Four particles on a line with contact forces, of masses 3, 3, 2 and 2

In the 1D continuum (ħ = 1), four particles with masses 3, 3, 2 and 2 have
H = p₁²/6 + p₂²/6 + p₃²/4 + p₄²/4 − δ(x₁₂) − δ(x₁₃) + δ(x₁₄) − 2δ(x₂₃) − 2δ(x₂₄) − 4δ(x₃₄).
E is the bottom of the spectrum at zero total momentum, with no exchange symmetry imposed. Here xᵢⱼ = xᵢ − xⱼ.

Final and intermediate bounds are rounded outwards (lower ones down, upper ones up). Percentage gaps come from the printed bounds.

1. Pairs. If the momentum k is conjugate to a separation x, the lowest level of ak² − gδ(x) is −g²/(4a). A sum of such terms is at least the sum of their minima, and repulsions can be dropped. If each particle splits its kinetic energy equally among its attractive pairs, they get a = 5/36, 1/6, 5/36, 13/72, 5/24, and E ≥ −(1/(5/36) + 1/(1/6) + 4/(5/36) + 4/(13/72) + 16/(5/24))/4 = −4581/130 ≥ −35.24.

2. Local energy. The kinks of ψ = exp(−0.1(15|x₁₂| + 12|x₁₃| − 12|x₁₄| + 24|x₂₃| + 24|x₂₄| + 40|x₃₄|)) cancel every δ. With the particles in a given order, ψ decays along each gap at a rate that sums the coefficients across it. Let Q = Σ (change of rate at a particle)²/(its mass). With rates in units of 0.1, Hψ/ψ = −0.005Q. Up to symmetry the orders are
1234: rates 15, 48, 52; Q = 15²/3 + 33²/3 + 4²/2 + 52²/2 = 1798
1243: rates 15, 48, 76; Q = 15²/3 + 33²/3 + 28²/2 + 76²/2 = 3718
1324: rates 15, 67, 52; Q = 15²/3 + 52²/2 + 15²/3 + 52²/2 = 2854
1342: rates 15, 67, 63; Q = 15²/3 + 52²/2 + 4²/2 + 63²/3 = 2758
1423: rates 15, 91, 76; Q = 15²/3 + 76²/2 + 15²/3 + 76²/2 = 5926
1432: rates 15, 91, 63; Q = 15²/3 + 76²/2 + 28²/2 + 63²/3 = 4678
2134: rates 63, 48, 52; Q = 63²/3 + 15²/3 + 4²/2 + 52²/2 = 2758
2143: rates 63, 48, 76; Q = 63²/3 + 15²/3 + 28²/2 + 76²/2 = 4678
2314: rates 63, 91, 52; Q = 63²/3 + 28²/2 + 39²/3 + 52²/2 = 3574
2413: rates 63, 67, 76; Q = 63²/3 + 4²/2 + 9²/3 + 76²/2 = 4246
3124: rates 76, 67, 52; Q = 76²/2 + 9²/3 + 15²/3 + 52²/2 = 4342
3214: rates 76, 91, 52; Q = 76²/2 + 15²/3 + 39²/3 + 52²/2 = 4822
By Barta's inequality the worst order, 1423, gives E ≥ −0.005·5926 = −29.63.

3. The same ψ as a trial state. An order's weight is its relative multiplicity (1 unless marked) over the product of its rates:
Σ weights = 1/37440 + 1/54720 + 1/52260 + 1/63315 + 1/103740 + 1/85995 + 1/157248 + 1/229824 + 1/298116 + 1/320796 + 1/264784 + 1/359632 ≤ 0.00012493,
Σ weights·Q = 1798/37440 + 3718/54720 + 2854/52260 + 2758/63315 + 5926/103740 + 4678/85995 + 2758/157248 + 4678/229824 + 3574/298116 + 4246/320796 + 4342/264784 + 4822/359632 ≥ 0.41858,
so E ≤ −0.005·0.41858/0.00012493 ≤ −16.75.

Result: −29.63 ≤ E ≤ −16.75. Relative to the trial state's total binding, 16.75, the gaps are 110% (equal shares) and 76.9% (local energy). Orders equivalent to 1423 hold 7.7% of ψ², and those equivalent to 1234, with the largest weight, hold 21.4%.

The same argument bounds each pair of fragments. Their largest Q (0 for one without attraction) add up to one of these values, each shown for one split:
234 and 1: 64²/2 + 64²/2 = 4096
134 and 2: 52²/2 + 52²/2 = 2704
124 and 3: 3²/3 + 36²/2 + 39²/3 = 1158
34 and 12: 40²/2 + 40²/2 + 15²/3 + 15²/3 = 1750
24 and 13: 24²/3 + 24²/2 + 12²/3 + 12²/2 = 600
23 and 14: 24²/3 + 24²/2 = 480
So the break-up threshold is at least −0.005·4096 = −20.48, which is too low for −16.75 to prove binding.

Second case. Four particles with masses 2, 3, 2 and 3 have
H = p₁²/4 + p₂²/6 + p₃²/4 + p₄²/6 − 6δ(x₁₃) − 2δ(x₁₄) − 2δ(x₂₃) − δ(x₂₄) − 3δ(x₃₄).

1. Pairs. If each particle splits its kinetic energy equally among its attractive pairs, they get a = 5/24, 13/72, 1/6, 5/36, 5/36, and E ≥ −(36/(5/24) + 4/(13/72) + 4/(1/6) + 1/(5/36) + 9/(5/36))/4 = −4728/65 ≥ −72.74.

2. Local energy. The kinks of ψ = exp(−0.3(20|x₁₃| + 8|x₁₄| + 8|x₂₃| + 5|x₂₄| + 12|x₃₄|)) cancel every δ. With rates in units of 0.3, Hψ/ψ = −0.045Q. Up to symmetry the orders are
1234: rates 28, 41, 25; Q = 28²/2 + 13²/3 + 16²/2 + 25²/3 = 2354/3
1243: rates 28, 41, 40; Q = 28²/2 + 13²/3 + 1²/3 + 40²/2 = 3746/3
1324: rates 28, 28, 25; Q = 28²/2 + 3²/3 + 25²/3 = 1810/3
1342: rates 28, 28, 13; Q = 28²/2 + 15²/3 + 13²/3 = 1570/3
1423: rates 28, 37, 40; Q = 28²/2 + 9²/3 + 3²/3 + 40²/2 = 1222
1432: rates 28, 37, 13; Q = 28²/2 + 9²/3 + 24²/2 + 13²/3 = 2290/3
2134: rates 13, 41, 25; Q = 13²/3 + 28²/2 + 16²/2 + 25²/3 = 2354/3
2143: rates 13, 41, 40; Q = 13²/3 + 28²/2 + 1²/3 + 40²/2 = 3746/3
2314: rates 13, 37, 25; Q = 13²/3 + 24²/2 + 12²/2 + 25²/3 = 1874/3
2413: rates 13, 28, 40; Q = 13²/3 + 15²/3 + 12²/2 + 40²/2 = 3010/3
3124: rates 40, 28, 25; Q = 40²/2 + 12²/2 + 3²/3 + 25²/3 = 3250/3
3214: rates 40, 37, 25; Q = 40²/2 + 3²/3 + 12²/2 + 25²/3 = 3250/3
By Barta's inequality a worst order, 1243, gives E ≥ −0.045·(3746/3) = −56.19.

3. The same ψ as a trial state.
Σ weights = 1/28700 + 1/45920 + 1/19600 + 1/10192 + 1/41440 + 1/13468 + 1/13325 + 1/21320 + 1/12025 + 1/14560 + 1/28000 + 1/37000 ≤ 0.00064068,
Σ weights·Q = (2354/3)/28700 + (3746/3)/45920 + (1810/3)/19600 + (1570/3)/10192 + 1222/41440 + (2290/3)/13468 + (2354/3)/13325 + (3746/3)/21320 + (1874/3)/12025 + (3010/3)/14560 + (3250/3)/28000 + (3250/3)/37000 ≥ 0.52911,
so E ≤ −0.045·0.52911/0.00064068 ≤ −37.16.

Result: −56.19 ≤ E ≤ −37.16. Relative to the trial state's total binding, 37.16, the gaps are 95.7% (equal shares) and 51.2% (local energy). Orders equivalent to 1243 hold 3.4% of ψ², and those equivalent to 1342, with the largest weight, hold 15.3%.

The same argument bounds each pair of fragments. Their largest Q add up to one of these values, each shown for one split:
234 and 1: 20²/2 + 3²/3 + 17²/3 = 898/3
134 and 2: 28²/2 + 4²/3 + 32²/2 = 2728/3
124 and 3: 8²/2 + 5²/3 + 13²/3 = 290/3
123 and 4: 20²/2 + 8²/3 + 28²/2 = 1840/3
34 and 12: 12²/2 + 12²/3 = 120
24 and 13: 5²/3 + 5²/3 + 20²/2 + 20²/2 = 1250/3
23 and 14: 8²/3 + 8²/2 + 8²/2 + 8²/3 = 320/3
So the break-up threshold is at least −0.045·(2728/3) = −40.92, which is too low for −37.16 to prove binding.

Third case. Four particles with masses 2, 3, 2 and 3 have
H = p₁²/4 + p₂²/6 + p₃²/4 + p₄²/6 − 3δ(x₁₃) − 3δ(x₁₄) − 2δ(x₂₄) − 4δ(x₃₄).

1. Pairs. If each particle splits its kinetic energy equally among its attractive pairs, they get a = 1/4, 13/72, 2/9, 13/72, and E ≥ −(9/(1/4) + 9/(13/72) + 4/(2/9) + 16/(13/72))/4 = −1251/26 ≥ −48.12.

2. Local energy. The kinks of ψ = exp(−0.6(5|x₁₃| + 6|x₁₄| + 5|x₂₄| + 8|x₃₄|)) cancel every δ. With rates in units of 0.6, Hψ/ψ = −0.18Q. Up to symmetry the orders are
1234: rates 11, 16, 19; Q = 11²/2 + 5²/3 + 3²/2 + 19²/3 = 581/3
1243: rates 11, 16, 13; Q = 11²/2 + 5²/3 + 3²/3 + 13²/2 = 469/3
1324: rates 11, 14, 19; Q = 11²/2 + 3²/2 + 5²/3 + 19²/3 = 581/3
1342: rates 11, 14, 5; Q = 11²/2 + 3²/2 + 9²/3 + 5²/3 = 301/3
1423: rates 11, 18, 13; Q = 11²/2 + 7²/3 + 5²/3 + 13²/2 = 509/3
1432: rates 11, 18, 5; Q = 11²/2 + 7²/3 + 13²/2 + 5²/3 = 509/3
2134: rates 5, 16, 19; Q = 5²/3 + 11²/2 + 3²/2 + 19²/3 = 581/3
2143: rates 5, 16, 13; Q = 5²/3 + 11²/2 + 3²/3 + 13²/2 = 469/3
2314: rates 5, 18, 19; Q = 5²/3 + 13²/2 + 1²/2 + 19²/3 = 641/3
2413: rates 5, 14, 13; Q = 5²/3 + 9²/3 + 1²/2 + 13²/2 = 361/3
3124: rates 13, 14, 19; Q = 13²/2 + 1²/2 + 5²/3 + 19²/3 = 641/3
3214: rates 13, 18, 19; Q = 13²/2 + 5²/3 + 1²/2 + 19²/3 = 641/3
By Barta's inequality a worst order, 2314, gives E ≥ −0.18·(641/3) = −38.46.

3. The same ψ as a trial state.
Σ weights = 1/3344 + 1/2288 + 1/2926 + 1/770 + 1/2574 + 1/990 + 1/1520 + 1/1040 + 1/1710 + 1/910 + 1/3458 + 1/4446 = 38/5005 ≤ 0.0075925,
Σ weights·Q = (581/3)/3344 + (469/3)/2288 + (581/3)/2926 + (301/3)/770 + (509/3)/2574 + (509/3)/990 + (581/3)/1520 + (469/3)/1040 + (641/3)/1710 + (361/3)/910 + (641/3)/3458 + (641/3)/4446 = 1206/1001 ≥ 1.2047,
so E ≤ −0.18·1.2047/0.0075925 ≤ −28.56.

Result: −38.46 ≤ E ≤ −28.56. Relative to the trial state's total binding, 28.56, the gaps are 68.5% (equal shares) and 34.7% (local energy). Orders equivalent to 2314 hold 7.7% of ψ², and those equivalent to 1342, with the largest weight, hold 17.1%.

The same argument bounds each pair of fragments. Their largest Q add up to one of these values, each shown for one split:
234 and 1: 5²/3 + 8²/2 + 13²/3 = 290/3
134 and 2: 13²/2 + 1²/2 + 14²/3 = 451/3
124 and 3: 6²/2 + 5²/3 + 11²/3 = 200/3
123 and 4: 5²/2 + 5²/2 = 25
34 and 12: 8²/2 + 8²/3 = 160/3
24 and 13: 5²/3 + 5²/3 + 5²/2 + 5²/2 = 125/3
23 and 14: 6²/2 + 6²/3 = 30
So the break-up threshold is at least −0.18·(451/3) = −27.06, and the cluster is bound by at least 1.5.